Stark shift of bromoarsine at 40 kV/cm

Treat bromoarsine (SMILES [AsH2]Br) as a rigid rotor with principal axes a, b and c, ignoring nuclear spin. Its calculated dipole (B3LYP/def2-TZVPPD) is 1.89 D along the a axis and 0.36 D along the c axis. With no angular momentum about the field, a state is a function of the field's direction n = (x, y, z) in the frame (a, b, c). In GHz, with its rounded rotational constants, a coupling of 0.5034 per D·kV/cm and L = −i n×∇ on the unit sphere,

H = 109.8 L_x² + 2.262 L_y² + 2.26 L_z² − 38.1x − 7.2z.

Bound its lowest eigenvalue E, and how well 40 kV/cm orients the dipole. All claims are about this model, not about experiment.

Bounds, including derived ones and any figure marked "at least", are rounded outwards (lower ones down, upper ones up), and the field term's minimum is rounded down. Gaps and percentages come from the printed bounds.

The field term alone gives E ≥ −38.7744. To use the kinetic energy, take Barta's bound E ≥ min Hψ/ψ with ψ = exp(k·n). The linear part of this local energy is (4.522k_x − 38.1)x + (112.062k_z − 7.2)z, when k_y = 0, and the rest is −109.8(n×k)_x² − 2.262(n×k)_y² − 2.26(n×k)_z². Cancelling the linear part, with k ≈ (8.43, 0, 0.0643), proves E ≥ −161, worse than before. The better choice k = (2.6, 0, 0.059) has

Hψ/ψ ≈ −26.3428x − 0.5883z − 0.0079x² + 0.694xz − 15.6598y² − 15.2911z².

Add 15.66(x² + y² + z² − 1), which is zero, and complete the squares:

15.65(x + 0.02217z − 0.8415)² + 0.0001862y² + 0.3612(z − 0.006022)² − 26.7439.

Done in exact fractions, this gives E ≥ −26.744.

From above, k = (2.9, 0, 0.06) has |⟨n⟩| = coth 2|k| − 1/(2|k|) = 0.8276414, with |k| = 2.900621, and energy (0.8276414/2.900621)(2.261·2.9² + 56.031·0.06² − 38.1·2.9 − 7.2·0.06). Hence E ≤ −26.166.

For a convergent ladder, keep the spherical harmonics up to J, and within the rest replace the field term by its minimum, about −38.7744. That lowers H and leaves only shell J + 1 coupled; higher shells lie above 2.26(J + 2)(J + 3) − 38.7744. At J = 0 the coupled levels solve E = −38.1²/[3(−34.25 − E)] − 7.2²/[3(73.29 − E)], the rest of shell 1 lies at 73.29, and the bound is the least of all these.

J | lower | Ritz (upper) | gap/|E| | time
0 | −46 | 0 | 176% | 5 ms
1 | −39 | −19 | 76% | 6 ms
2 | −29.5 | −25.0 | 17% | 6 ms
3 | −26.39 | −26.05 | 1.3% | 6 ms
4 | −26.201 | −26.186 | 0.057% | 7 ms
5 | −26.19496 | −26.19452 | 0.0017% | 8 ms
6 | −26.194824 | −26.194815 | 3.4×10⁻⁵% | 10 ms
7 | −26.194822 | −26.194821 | 3.8×10⁻⁶% | 20 ms

So the exponentials miss E by 2.1% from below and 0.11% from above, and the ladder passes them at J = 3 and J = 4. Second-order perturbation theory, −(38.1²/4.522 + 7.2²/112.062)/3 = −107.2, is too low by at least 80. Harmonic libration about the field, with quanta 13.24 and 21.51, gives half their sum less 38.7744, or −21.4, too high by at least 4.7. Taken alone, the dipole along a gives [−26.133, −26.132] and the dipole along c gives [−0.15437, −0.15436]; their sum is too low by at least 0.091.

E is concave in the field, and its slope against the relative field is −√(38.1² + 7.2²)⟨cos⟩, for the angle between dipole and field. At 39.6 and 40.4 kV/cm it is at least −25.87884 and −26.51115, against at most −26.19482 midway. So (−25.87884 + 26.19482)/0.01 ≤ √(38.1² + 7.2²)⟨cos⟩ ≤ (−26.19482 + 26.51115)/0.01, and for bromoarsine ⟨cos⟩ lies in [0.81492, 0.81583]. The last Ritz state has ⟨n⟩ = (0.827, 0, 0.017), uncertified, for a dipole along (0.983, 0, 0.186). The next eigenvalue of this H, 4.522 above E without a field, lies in [−2.555399, −2.555385] by the last row's matrices, which is 23.6394 to 23.6395 above it.

Gaps and ratios use the printed bounds unless stated. Intermediate decimals and uncertified values are each rounded from full precision. The comparisons with E use the table's best bounds, which are tighter than the worked exponentials'.